The Lipkin–Meshkov–Glick model with 40 fermions: bounds from sums of squares

40 fermions occupy two 40-fold levels a distance 20 apart, in the multiplet of largest quasi-spin. They have the pair-scattering term −(S₊² + S₋²)/2, an exchange term 2 (S_x² + S_y²) and a one-body mixing −10 S_x. On the 41 states of S = 20, with [S_x, S_y] = iS_z,
H = S_x² + 3 S_y² − 10 S_x + 20 S_z.
Bound the lowest eigenvalue E.

Bounds are rounded outwards (lower ones down, upper ones up). Gaps and percentages come from the printed numbers, unless stated otherwise.

A coherent state along the unit vector n has ⟨S_x²⟩ = 390 n_x² + 10, so ⟨H⟩ = 390 n_x² + 1170 n_y² − 200 n_x + 400 n_z + 40. At n = (0.17, 0, −√0.9711), E ≤ −376.90. At the unrounded minimum the curvatures of ⟨H⟩/S are 58.18 and 137.3, so harmonic fluctuations would lower its −376.908 by (√137.3 − √58.18)²/4, to −381.090 (uncertified). With m the projection on the unrounded best n, the states m = 19 and 18 lie 97.7 and 192 above m = 20, and |⟨20|H|18⟩| ≈ 28.3. Mixing m ≥ 18 gives E ≤ −381.008, m ≥ 16 gives E ≤ −381.265 and m ≥ 12 gives E ≤ −381.281.

Berezin–Lieb. H is an integral over coherent-state projectors, which resolve the identity, of a function found by S_x → 21 n_x and S_x² → 21·21.5 n_x² − 10.5. So E is at least that function's minimum on the sphere. The function is 451.5 n_x² + 1354.5 n_y² − 210 n_x + 420 n_z − 42. Adding 212.205 (n² − 1) and completing squares, E ≥ −42 − 212.205 − 105²/663.705 − 210²/212.205 ≥ −478.64.

Real squares. Adding 0.5 times the Casimir S_x² + S_y² + S_z² = 420 gives H + 210 = 1.5 S_x² + 3.5 S_y² + 0.5 S_z² − 10 S_x + 20 S_z. Completing each square, E ≥ −210 − 5²/1.5 − 10²/0.5 ≥ −426.67. Equality would need the sharp values S_x ≈ 3.33, S_y = 0 and S_z = −20, against ΔS_x ΔS_y ≥ |⟨S_z⟩|/2 = 10.

Complex squares are positive too, and bring in the commutators:
A = 1.4519 S_x − 2.23 iS_y − 4.945, A†A = 2.10801361 S_x² + 4.9729 S_y² − 14.359291 S_x + 3.237737 S_z + 24.453025,
B = 0.4519 S_z − 0.11 iS_y + 8.885, B†B = 0.0121 S_y² + 0.20421361 S_z² − 0.049709 S_x + 8.030263 S_z + 78.943225.
With 0.4519 times the Casimir,
H + 189.798 = 1.4519 S_x² + 3.4519 S_y² + 0.4519 S_z² − 10 S_x + 20 S_z = A†A/1.4519 + B†B/0.4519 + r S_y² − 4.945²/1.4519 − 8.885²/0.4519,
where r = 3.4519 − 2.23²/1.4519 − 0.11²/0.4519 ≈ 2.6×10⁻⁵ > 0. So E ≥ −189.798 − 4.945²/1.4519 − 8.885²/0.4519 ≥ −381.332.

Diagonalization gives E ≤ −381.28116, which is about 4.37 below the best coherent state's −376.908. Gaps are shares of that 4.37. The ground state's unrounded moments give ⟨A†A/1.4519⟩ ≈ 0.0014, ⟨B†B/0.4519⟩ ≈ 0.049 and ⟨r S_y²⟩ ≈ 0.00017. The harmonic estimate is too high by 4.4%. The best sums of squares of polynomials of degree d in the spin give these bounds, beside the (uncertified) moments of their dual solutions. Each row has its own certificate, which isn't printed, so d = 1 can beat the rounded squares above.
d | operators | E ≥ | gap | ⟨S_x²⟩ | ⟨S_y²⟩ | ⟨S_z²⟩ | ⟨S_x⟩ | ⟨S_z⟩ | time
1 | 4 | −381.33027 | 1.1% | 26.66 | 6.40 | 386.93 | 3.40 | −19.66 | 30 ms
2 | 9 | −381.28118 | 0.00046% | 26.57 | 6.44 | 386.99 | 3.40 | −19.66 | 70 ms
exact | – | −381.28117 | – | 26.57 | 6.44 | 386.99 | 3.40 | −19.66 | –

For other spins, with the linear terms multiplied by S/20, the energy, that scale and each method's gap are below. The row S = 20 uses the figures above, and the others unrounded ones.
S | E ≤ | scale | Berezin–Lieb | real squares | d = 1 | d = 2
5 | −17.26 | 1.15 | 2239% | 972% | 3.6% | 0.015%
10 | −86.52 | 2.22 | 2234% | 1016% | 2.1% | ≤0.01%
20 | −381.28 | 4.37 | 2228% | 1039% | 1.1% | 0.00046%
40 | −1595.74 | 8.68 | 2221% | 1047% | 0.58% | ≤0.01%
80 | −6524.44 | 17.3 | 2218% | 1052% | 0.29% | ≤0.01%